The magnetization curve of the spin-½ Heisenberg three-leg ladder

Each cell n ∈ ℤ has spins aₙ, bₙ and cₙ of length ½ (ħ = 1), and

H = H₀ − h Sᶻ_total, with H₀ = Σₙ [aₙ·aₙ₊₁ + bₙ·bₙ₊₁ + cₙ·cₙ₊₁ + 1.5 (aₙ·bₙ + bₙ·cₙ)].

Bound M, the ground state's Sᶻ per cell, for h ≥ 0.

Bounds on energies, M and h are rounded outwards (lower ones down, upper ones up). Widths come from the printed bounds.

Let e(h) be the ground-state energy per cell. At h = 2.4, the translates of

K = a₁·a₂ + b₁·b₂ + c₁·c₂ + 0.75 a₁·b₁ + 0.75 a₂·b₂ + 0.75 b₁·c₁ + 0.75 b₂·c₂ − 1.2 aᶻ₁ − 1.2 aᶻ₂ − 1.2 bᶻ₁ − 1.2 bᶻ₂ − 1.2 cᶻ₁ − 1.2 cᶻ₂

add up to H. The lowest sectors of K begin at −2.762 for total Sᶻ = 0 (20 states), −3.1694 for 1 (15), −3.025 for 2 (6) and −2.1 for 3 (1). So e(2.4) ≥ −3.170.

Below, L ≤ e comes in the same way from clusters of up to ten spins, with the best added operator that cancels between translates. These are separate certificates, which are not printed, and L(2.4) = −2.987 improves on the bound from K. A matrix-product state with ⟨H₀⟩ ≤ ε and magnetization m (both rounded safely) gives e ≤ U = ε − hm, rounded up. Reversing all spins shows that M ≥ 0 for h > 0. A ground state at h is a trial state at h′, so (h′ − h)M ≤ U(h) − L(h′), and the best h′ on each side gives the last column. A cluster certificate proves M = 1.5 for h > 4.251.

h | ε | m | U | L | proved M
0 | −2.1982 | 0 | −2.1982 | −2.275 | within ±0.14
0.4 | −2.1848 | 0.0619 | −2.2095 | −2.279 | 0 to 0.24
0.8 | −2.1227 | 0.1631 | −2.2531 | −2.307 | 0 to 0.36
1.2 | −1.9898 | 0.2953 | −2.3441 | −2.397 | 0.09 to 0.50
1.6 | −1.7765 | 0.4471 | −2.4918 | −2.544 | 0.23 to 0.62
2 | −1.6153 | 0.5375 | −2.6903 | −2.742 | 0.36 to 0.75
2.4 | −1.25 | 0.7039 | −2.9393 | −2.987 | 0.49 to 0.91
2.8 | −0.8406 | 0.8615 | −3.2528 | −3.3 | 0.66 to 1.04
3.2 | −0.4092 | 1.0054 | −3.6264 | −3.667 | 0.81 to 1.20
3.6 | 0.0312 | 1.1351 | −4.0551 | −4.107 | 0.97 to 1.31
4 | 0.5828 | 1.2798 | −4.5364 | −4.58 | 1.08 to 1.41
4.4 | 1.5 | 1.5 | −5.1 | −5.1 | 1.5

The trial magnetization rises at every step of this grid until it saturates.

At h = 2, the rows 1.2 and 2.4 give (−2.397 + 2.6903)/0.8 ≤ M ≤ (−2.6903 + 2.987)/0.4. That interval depends on the cluster (a run of sites in the order a₁, b₁, c₁, a₂, …) as follows.

best of up to three clusters of each length, by the sum of both L | L(1.2) | L(2.4) | M(2) | width, as a part of saturation | time
a₁…c₂ | −2.762 | −3.17 | 0 to 1.20 | 80% | 0.1 s
b₁…b₃ | −2.59 | −3.104 | 0.12 to 1.04 | 61% | 0.2 s
a₁…b₃ | −2.492 | −3.023 | 0.24 to 0.84 | 40% | 0.3 s
a₁…c₃ | −2.413 | −2.997 | 0.34 to 0.77 | 29% | 2 s
first table (up to 10 spins) | −2.397 | −2.987 | 0.36 to 0.75 | 26% | 12 s

The rounded table can't prove an exactly flat plateau, but it limits how wide one can be. A state of magnetization M has ⟨H₀⟩ ≥ L + hM for every row of the first table. To be a ground state it must lie at or below every trial energy, which is possible only between the fields listed here for chosen values of M.

M | ⟨H₀⟩ ≥ | lowest h | highest h
0 | −2.275 | 0 | (−2.1227 + 2.275)/0.1631 ≤ 0.94
1/2 | −1.742 | (−1.742 + 1.9898)/(0.5 − 0.2953) ≥ 1.21 | (−1.25 + 1.742)/(0.7039 − 0.5) ≤ 2.42
1 | −0.467 | (−0.467 + 0.8406)/(1 − 0.8615) ≥ 2.69 | (0.0312 + 0.467)/(1.1351 − 1) ≤ 3.69